Young-diagram inequalities for the SU(4) comb

For each n ∈ ℤ, the sites aₙ and bₙ have four states (colours), P swaps two sites, and

H = Σₙ [2 P(aₙ, aₙ₊₁) + P(aₙ, bₙ)].

Bound the ground-state energy per cell, e, in exact rationals.

Bounds are rounded outwards (lower ones down, upper ones up), but values after ≈ are rounded to the nearest. The gap and percentages come from the printed bounds.

Averaged over n, let x = ⟨P(aₙ, aₙ₊₁)⟩ and y = ⟨P(aₙ, bₙ)⟩, so that e = 2x + y. A block here is two groups of sites, with one coupling inside each and one between them. The sum P(A) of all swaps in a group equals Σ(column − row) over the boxes of its Young diagram, which has at most four rows and is written by row lengths. The swaps across are P(A; B) = P(A ∪ B) − P(A) − P(B), and α⊗β → γ gives the diagrams of A, B and A ∪ B. A block's lowest level, averaged over its images under the lattice's symmetries, is a linear inequality on the means, and a linear program combines these.

Single bonds give x ≥ −1 and y ≥ −1, so e ≥ −2 − 1 = −3. Such blocks of three, four, five or six gain nothing in x and y alone.

Bring in the uncoupled p = ⟨P(aₙ, bₙ₊₁) + P(bₙ, aₙ₊₁)⟩/2, which must cancel in the end:
- 2P(b₁, a₂; a₁) − P(b₁, a₂) is least for [11]⊗[1] → [111], at 2(−3 + 1) − (−1) = −3, tied with [2]⊗[1] → [21], so 2x + 2y − p ≥ −3.
- P(a₁, b₁, b₂, a₃, b₃; a₂) is least for [221]⊗[1] → [2211], at −5 + 2 = −3, tied with [311]⊗[1] → [3111], so 2x + y + 2p ≥ −3.
Then e = (4/5)x + (2/5)(2x + 2y − p) + (1/5)(2x + y + 2p) ≥ −4/5 − 6/5 − 3/5 = −13/5 = −2.6. An optimal point is x = −1, y = −3/5, p = −1/5.

Bring in the uncoupled q = ⟨P(aₙ, aₙ₊₂)⟩, which must cancel in the end:
- P(a₁, b₂, b₃, a₄; a₂, a₃) is least for [211]⊗[2] → [2211], at −5 + 2 − 1 = −4, tied with [22]⊗[11] → [2211], [22]⊗[2] → [222] and [31]⊗[11] → [3111], so x + y + p + q ≥ −2.
- 3P(a₁, b₂, a₃; a₂) − P(a₁, b₂, a₃) is least for [111]⊗[1] → [1111], at 3(−6 + 3) − (−3) = −6, tied with [21]⊗[1] → [211] and [3]⊗[1] → [31], so 6x + 3y − 2p − q ≥ −6.
- 2P(a₁, a₃; a₂) − P(a₁, a₃) is least for [11]⊗[1] → [111], at 2(−3 + 1) − (−1) = −3, tied with [2]⊗[1] → [21], so 4x − q ≥ −3.
Then e = (1/14)(2x + y + 2p) + (2/7)(x + y + p + q) + (3/14)(6x + 3y − 2p − q) + (1/14)(4x − q) ≥ −3/14 − 4/7 − 9/7 − 3/14 = −16/7 ≈ −2.2857. An optimal point is x = −11/14, y = −5/7, p = −5/14, q = −1/7.

All two-group blocks of up to six among seven consecutive sites (ordered a₁, b₁, a₂, …), with 10 unknowns, stay at −16/7. The uncoupled p and q were picked with hindsight, by trying subsets of the means in this program's certificate.

From above, take products of antisymmetrized blocks. A swap is −1 inside one, and between blocks its mean is the chance of equal colours. Periods of 1, 2, 3 and 4 cells were searched.
- Single sites, repeated every two cells: give colour 1 to a₁, b₂ and colour 2 to b₁, a₂. Then x = 0 and y = 0, so e ≤ 0.
- Pairs, repeated every two cells: antisymmetrize a₁b₁ in colours {1, 2} and a₂b₂ in colours {3, 4}. Then x = 0 and y = −1, so e ≤ −1.
- Up to four sites, repeated every two cells: antisymmetrize a₁b₁a₂b₂ in a singlet. Then x = (−1 + 1/4)/2 = −3/8 and y = −1, so e ≤ −7/4 = −1.75.

Numerically, weighted clusters of 8 sites certify e ≥ −2.295 (2 s), and a matrix-product state of bond dimension 32 certifies e ≤ −2.055 (3 s). The gap between the rational bounds −16/7 and −7/4 is 0.536, about 19% of the best upper bound's depth below the infinite-temperature energy of 0.75.

The matrix-product state has x = −0.599, y = −0.858, p = −0.272 and q = 0.181 (uncertified).